BH₃⁷⁺ as a puckered square: a two-sided bound from Temple's inequality, with the next level bounded by Sturmians

An electron moves around these fixed nuclei, with positions (x, y, z) in bohr:
  1: charge 5 at (0.01, 0, 0.003)
  2: charge 1 at (−0.315, 0.325, −0.209)
  3: charge 1 at (−0.315, −0.325, −0.209)
  4: charge 1 at (−0.64, 0, 0.003)
E is the ground-state energy. In atomic units, without the constant repulsion between the nuclei, H = −∇²/2 + V, where V is the sum over the nuclei of −(charge)/(distance from the nucleus). Write Δ for ∇².
A variational calculation with many Gaussians gives E ≈ −18.071 (computed). It guides the search, but the proof does not rely on it. The task is to bound E from both sides, without a basis set. Proved bounds are rounded outwards at each step, and the window comes from the printed bounds.

Let E₁ be the next level among states that are even in y, as the lowest one is. On these states (H − E)(H − E₁) ≥ 0, as no level lies between. For a trial state with mean ⟨H⟩ < E₁ and variance σ² = ⟨H²⟩ − ⟨H⟩², that gives
  ⟨H⟩ − σ²/(E₁ − ⟨H⟩) ≤ E ≤ ⟨H⟩ (Temple's inequality).
E₁ may be replaced by a proved lower bound that is still above ⟨H⟩, but not by a variational estimate, which is too high. So first bound E₁ from below.

Let T = (k² − ∇²)/2. By the Birman–Schwinger principle, H has as many levels below −k²/2 as −kT⁻¹V has eigenvalues above k. For one nucleus of charge Z, that operator's eigenvalues are Z/n, and its eigenfunctions are the Sturmians of shell n, which are hydrogen-like orbitals that all have the exponent k. Keep the shells n ≤ N on each nucleus, and raise its other eigenvalues to Z/(N + 1). In the inner product ⟨f|T|g⟩, that gives
  −kT⁻¹V ≤ C + F,
where the number C is the sum of Z/(N + 1) over the nuclei, and F is the sum of Z(1/n − 1/(N + 1)) times the projection on each shell that is kept. F has finite rank, so its eigenvalues are those of a small matrix of the Sturmians' overlaps. These are polynomials times exponentials, such as (1 + kR) exp(−kR) for two 1s Sturmians a distance R apart. If C plus F's second largest eigenvalue on these states is at most k, then E₁ ≥ −k²/2. Each step tries one more shell on each group of nuclei, up to N = 3, and keeps the best if it gains enough. Here are the smallest such k, rounded up, as shells are added, where N is listed for the groups of nuclei {1}, {2, 3} and {4}:
  N | size of the matrix | C | k | F's two largest eigenvalues | −k²/2, rounded down
  1, 1, 1 | 3 | 4.000 | 4.64 | 2.660, 0.634 | −10.8
  2, 1, 1 | 6 | 3.167 | 4.47 | 3.509, 1.295 | −10.0 (kept)
  1, 2, 1 | 7 | 3.667 | 4.48 | 2.879, 0.806 | −10.1
  1, 1, 2 | 6 | 3.833 | 4.59 | 2.731, 0.752 | −10.6
  3, 1, 1 | 12 | 2.750 | 4.46 | 3.926, 1.700 | −10.0
  2, 2, 1 | 10 | 2.833 | 4.3 | 3.744, 1.462 | −9.3 (kept)
  2, 1, 2 | 9 | 3.000 | 4.39 | 3.592, 1.389 | −9.7
One more step, not shown, raises the bound by less than 5% of its distance from the computed E, so it is not kept. At k = 4.3, the condition was verified in interval arithmetic, which proves E₁ ≥ −9.3.

Terms that are alike share a coefficient, and are written as sums:
  Σ is over all the nuclei
  Σ_A is over nucleus 1
  Σ_K is over the pairs (1, 2) and (1, 3), 0.51 apart
  Σ_L is over the pairs (2, 4) and (3, 4), 0.51 apart
  Σ_M is over the pair (1, 4), 0.65 apart
  Σ_N is over the pair (2, 3), 0.65 apart
  Σ_T is over the triple (1, 2, 3)
  Σ_U is over the triples (1, 2, 4) and (1, 3, 4)
Inside a sum, a, b and d are the electron's distances from the first, second and third nucleus. So |∇a| = 1 and Δa = 2/a, and c = ∇a·∇b is the cosine of the angle between the directions to the two nuclei. Also r² = x² + y² + z².

Now take ψ = P, with P a combination of Slater-like functions, so that Hψ = VP − ΔP/2. The variance is the mean square of Hψ/ψ − ⟨H⟩, the deviation of the local energy. The tables of regions show where that is large, but do not steer the search. Each round scans a fixed list of functions, with exponents and constants sized from the variational calculation, skipping any that are nearly combinations of those in use. Of the candidates that do not raise ⟨H⟩ too far, it keeps the one that gives the least σ². The others shown are sampled afterwards, favouring a low σ² or ⟨H⟩ but leaving out near-ties with the one kept. These rounds are only computed, and the last state is then treated rigorously.

Using the computed E, draw an exponent at random near 0.9√(−2E), and round it. Start with equal orbitals on all the nuclei, P = Σ(exp(−5.3a)).
Then ⟨H⟩ ≈ −12.8 and σ² ≈ 210. Temple's correction is about 210/3.5 ≈ 60.

Round 1. The variance comes from these regions:
  region | probability | share of σ² | mean deviation there
  within 0.2 of nucleus 1 | 8% | 7% | −13
  within 0.2 of nucleus 2 or 3 | 16% | 55% | 14
  within 0.2 of nucleus 4 | 8% | 29% | 16
  in between | 61% | 9% | −4
  over 0.5 from every nucleus | 7% | under 0.5% | −3.4
Some of the candidates have these Laplacians:
  f = Σ_K(exp(−4.24a − 1.06b)), Δf = Σ_K((−8.48/a − 2.12/b + 1.1236(17 + 8c)) exp(−4.24a − 1.06b)).
  f = Σ_K(exp(−5.3a)/(1 + b)), Δf = Σ_K((−10.6/(a(1 + b)) + 28.09/(1 + b) − 2/(b(1 + b)²) + 10.6c/(1 + b)² + 2/(1 + b)³) exp(−5.3a)).
  f = Σ_N(exp(−5a − 5b)), Δf = Σ_N((−10/a − 10/b + 50 + 50c) exp(−5a − 5b)).
  f = Σ_N(b² exp(−5.3a) + a² exp(−5.3b)), Δf = Σ_N((6 − 10.6b²/a + 28.09b² − 21.2bc) exp(−5.3a) + (6 − 10.6a²/b + 28.09a² − 21.2ac) exp(−5.3b)).
  f = Σ_K((a² − b²) exp(−10a)), Δf = Σ_K((−60a + 20b²/a + 100a² − 100b² + 40bc) exp(−10a)).
With the coefficients that minimize σ² for each of the 90 candidates, the results include:
  function | its coefficient | ⟨H⟩ | σ²
  Σ_K(exp(−4.24a − 1.06b)) | 41 | −17.91 | 9.74
  Σ_K(exp(−5.3a)/(1 + b)) | 32 | −18.00 | 3.84
  Σ_N(exp(−5.3b)/(0.3 + a) + exp(−5.3a)/(0.3 + b)) | −0.38 | −13.22 | 195
  Σ_N(exp(−5a − 5b)) | no gain (meaning under about 1%)
  Σ_N(b² exp(−5.3a) + a² exp(−5.3b)) | −0.94 | −13.10 | 199
  Σ_K((a² − b²) exp(−10a)) | −0.55 | −13.11 | 207
Keep Σ_K(exp(−5.3a)/(1 + b)). Rounded, P = Σ(exp(−5.3a)) + 30 Σ_K(exp(−5.3a)/(1 + b)).
Then ⟨H⟩ ≈ −18.00 and σ² ≈ 3.8. Temple's correction is about 3.8/8.7 ≈ 0.44.

Round 2. The variance comes from these regions:
  region | probability | share of σ² | mean deviation there
  within 0.2 of nucleus 1 | 36% | 70% | 1.4
  within 0.2 of nucleus 2 or 3 | 3% | 6% | within ±0.05
  within 0.2 of nucleus 4 | under 0.5% | 4% | within ±0.5
  in between | 56% | 19% | −0.9
  over 0.5 from every nucleus | 5% | 1% | −0.8
Some of the candidates have these Laplacians:
  f = Σ_N((a² − b²) exp(−15a) + (b² − a²) exp(−15b)), Δf = Σ_N((−90a + 30b²/a + 225a² − 225b² + 60bc) exp(−15a) + (30a²/b − 90b − 225a² + 60ac + 225b²) exp(−15b)).
  f = exp(−5.3√(0.2 + r²)), Δf = (28.09r²/(0.2 + r²) + 5.3r²/((0.2 + r²)√(0.2 + r²)) − 15.9/√(0.2 + r²)) exp(−5.3√(0.2 + r²)).
  f = Σ_A(exp(−5.3a)/(1 + a)), Δf = Σ_A((−10.6/(a(1 + a)) + 28.09/(1 + a) − 2/(a(1 + a)²) + 10.6/(1 + a)² + 2/(1 + a)³) exp(−5.3a)).
  f = Σ_A(a exp(−5.3a)), Δf = Σ_A((2/a − 21.2 + 28.09a) exp(−5.3a)).
With the coefficients that minimize σ² for each of the 89 candidates, the results include:
  function | its coefficient | ⟨H⟩ | σ²
  Σ_K(exp(−4.24a − 1.06b)) | 16 | −18.050 | 0.922
  Σ_N((a² − b²) exp(−15a) + (b² − a²) exp(−15b)) | 0.72 | −18.013 | 3.55
  exp(−5.3√(0.2 + r²)) | 32 | −18.049 | 0.686
  Σ_A(exp(−5.3a)/(1 + a)) | −16 | −18.020 | 1.92
  Σ_A(a exp(−5.3a)) | 19 | −18.046 | 0.823
Keep exp(−5.3√(0.2 + r²)). Rounded, P = Σ(exp(−5.3a)) + 40 Σ_K(exp(−5.3a)/(1 + b)) + 30 exp(−5.3√(0.2 + r²)).
Then ⟨H⟩ ≈ −18.049 and σ² ≈ 0.70. Temple's correction is about 0.70/8.7 ≈ 0.080.

Round 3. The variance comes from these regions:
  region | probability | share of σ² | mean deviation there
  within 0.2 of nucleus 1 | 33% | 41% | 0.2
  within 0.2 of nucleus 2 or 3 | 3% | 6% | −0.6
  within 0.2 of nucleus 4 | under 0.5% | 7% | −2.0
  in between | 58% | 41% | −0.1
  over 0.5 from every nucleus | 6% | 5% | 0.6
Some of the candidates have these Laplacians:
  f = Σ_L((b² − a²) exp(−15b)), Δf = Σ_L((30a²/b − 90b − 225a² + 60ac + 225b²) exp(−15b)).
  f = Σ_L(exp(−2.65a − 2.65b)/(a + b)), Δf = Σ_L((−5.3/(a(a + b)) − 5.3/(b(a + b)) + 14.045(1 + c)/(a + b) − 2/(a(a + b)²) − 2/(b(a + b)²) + 10.6(1 + c)/(a + b)² + 4(1 + c)/(a + b)³) exp(−2.65a − 2.65b)).
  f = Σ_L(ab exp(−5a − 5b)), Δf = Σ_L((2a/b + 2b/a − 10a(2 + c) − 10b(2 + c) + 2c + 50ab(1 + c)) exp(−5a − 5b)).
With the coefficients that minimize σ² for each of the 88 candidates, the results include:
  function | its coefficient | ⟨H⟩ | σ²
  Σ_L((b² − a²) exp(−15b)) | 0.41 | −18.051 | 0.656
  Σ_U(exp(−1.8a − 1.8b − 1.8d)) | 9.7 | −18.063 | 0.446
  Σ_L(exp(−2.65a − 2.65b)/(a + b)) | 1.0 | −18.053 | 0.634
  Σ_T(exp(−1.8a − 1.8b − 1.8d)) | 6.9 | −18.056 | 0.611
  Σ_L(ab exp(−5a − 5b)) | 47 | −18.061 | 0.471
Keep Σ_U(exp(−1.8a − 1.8b − 1.8d)). Rounded, P = Σ(exp(−5.3a)) + 70 Σ_K(exp(−5.3a)/(1 + b)) + 40 exp(−5.3√(0.2 + r²)) + 10 Σ_U(exp(−1.8a − 1.8b − 1.8d)).
Then ⟨H⟩ ≈ −18.063 and σ² ≈ 0.45. Temple's correction is about 0.45/8.8 ≈ 0.051.

Round 4. The variance comes from these regions:
  region | probability | share of σ² | mean deviation there
  within 0.2 of nucleus 1 | 32% | 67% | within ±0.05
  within 0.2 of nucleus 2 or 3 | 3% | 2% | within ±0.05
  within 0.2 of nucleus 4 | 1% | 4% | 0.9
  in between | 58% | 23% | −0.03
  over 0.5 from every nucleus | 6% | 4% | 0.4
Some of the candidates have these Laplacians:
  f = Σ_K(exp(−5.3a − 2.65b)), Δf = Σ_K((−10.6/a − 5.3/b + 7.0225(5 + 4c)) exp(−5.3a − 2.65b)).
  f = Σ_K(exp(−7.5a − 7.5b)), Δf = Σ_K((−15/a − 15/b + 112.5(1 + c)) exp(−7.5a − 7.5b)).
  f = Σ_M(exp(−1.06a − 4.24b)), Δf = Σ_M((−2.12/a − 8.48/b + 1.1236(17 + 8c)) exp(−1.06a − 4.24b)).
  f = x exp(−5.3√(0.05 + r²))/(0.05 + r²), Δf = (−26.5x/((0.05 + r²)√(0.05 + r²)) − 10x/(0.05 + r²)² + 28.09r²x/(0.05 + r²)² + 26.5r²x/((0.05 + r²)²√(0.05 + r²)) + 8r²x/(0.05 + r²)³) exp(−5.3√(0.05 + r²)).
With the coefficients that minimize σ² for each of the 87 candidates, the results include:
  function | its coefficient | ⟨H⟩ | σ²
  Σ_A(a exp(−5.3a)) | −22 | −18.064 | 0.423
  Σ_K(exp(−5.3a − 2.65b)) | −18 | −18.065 | 0.228
  Σ_K(exp(−7.5a − 7.5b)) | −22 | −18.066 | 0.308
  Σ_L((b² − a²) exp(−15b)) | 0.50 | −18.064 | 0.433
  Σ_M(exp(−1.06a − 4.24b)) | −1.1 | −18.063 | 0.435
  x exp(−5.3√(0.05 + r²))/(0.05 + r²) | 2.9 | −18.065 | 0.270
Keep Σ_K(exp(−5.3a − 2.65b)). Rounded, P = Σ(exp(−5.3a)) + 76 Σ_K(exp(−5.3a)/(1 + b)) + 33 exp(−5.3√(0.2 + r²)) + 11 Σ_U(exp(−1.8a − 1.8b − 1.8d)) − 20 Σ_K(exp(−5.3a − 2.65b)).
Then ⟨H⟩ ≈ −18.064 and σ² ≈ 0.23. Temple's correction is about 0.23/8.8 ≈ 0.026.

Round 5. The variance comes from these regions:
  region | probability | share of σ² | mean deviation there
  within 0.2 of nucleus 1 | 32% | 31% | −0.05
  within 0.2 of nucleus 2 or 3 | 3% | 19% | −1.0
  within 0.2 of nucleus 4 | 1% | 17% | 1.7
  in between | 58% | 21% | within ±0.005
  over 0.5 from every nucleus | 6% | 12% | 0.6
Some of the candidates have these Laplacians:
  f = Σ_K(exp(−2.65a − 5.3b)), Δf = Σ_K((−5.3/a − 10.6/b + 7.0225(5 + 4c)) exp(−2.65a − 5.3b)).
  f = Σ_M(exp(−2.65a − 5.3b)), Δf = Σ_M((−5.3/a − 10.6/b + 7.0225(5 + 4c)) exp(−2.65a − 5.3b)).
  f = Σ_A(a³ exp(−5.3a)), Δf = Σ_A((12a − 42.4a² + 28.09a³) exp(−5.3a)).
With the coefficients that minimize σ² for each of the 86 candidates, the results include:
  function | its coefficient | ⟨H⟩ | σ²
  Σ_K(exp(−2.65a − 5.3b)) | −56 | −18.0673 | 0.104
  Σ_T(exp(−1.8a − 1.8b − 1.8d)) | 20 | −18.0658 | 0.125
  Σ_N(exp(−5a − 5b)) | 25 | −18.0656 | 0.176
  Σ_M(exp(−2.65a − 5.3b)) | −5.3 | −18.0648 | 0.172
  Σ_A(a³ exp(−5.3a)) | −14 | −18.0668 | 0.199
Keep Σ_K(exp(−2.65a − 5.3b)). Rounded, P = Σ(exp(−5.3a)) − 640 Σ_K(exp(−5.3a)/(1 + b)) − 200 exp(−5.3√(0.2 + r²)) − 100 Σ_U(exp(−1.8a − 1.8b − 1.8d)) + 240 Σ_K(exp(−5.3a − 2.65b)) − 56 Σ_K(exp(−2.65a − 5.3b)).
Then ⟨H⟩ ≈ −18.068 and σ² ≈ 0.11. Temple's correction is about 0.11/8.8 ≈ 0.013.
In one more round, the best candidate needs very large coefficients, so stop here.

For the last state kept, integration with interval arithmetic on boxes, with separate bounds at the nuclei and far away, gives −18.0686 ≤ ⟨H⟩ ≤ −18.0665 and σ² ≤ 0.107. Temple's correction is at most 0.107/8.76 ≤ 0.0123, which proves −18.0809 ≤ E ≤ −18.0665, a window of 0.014.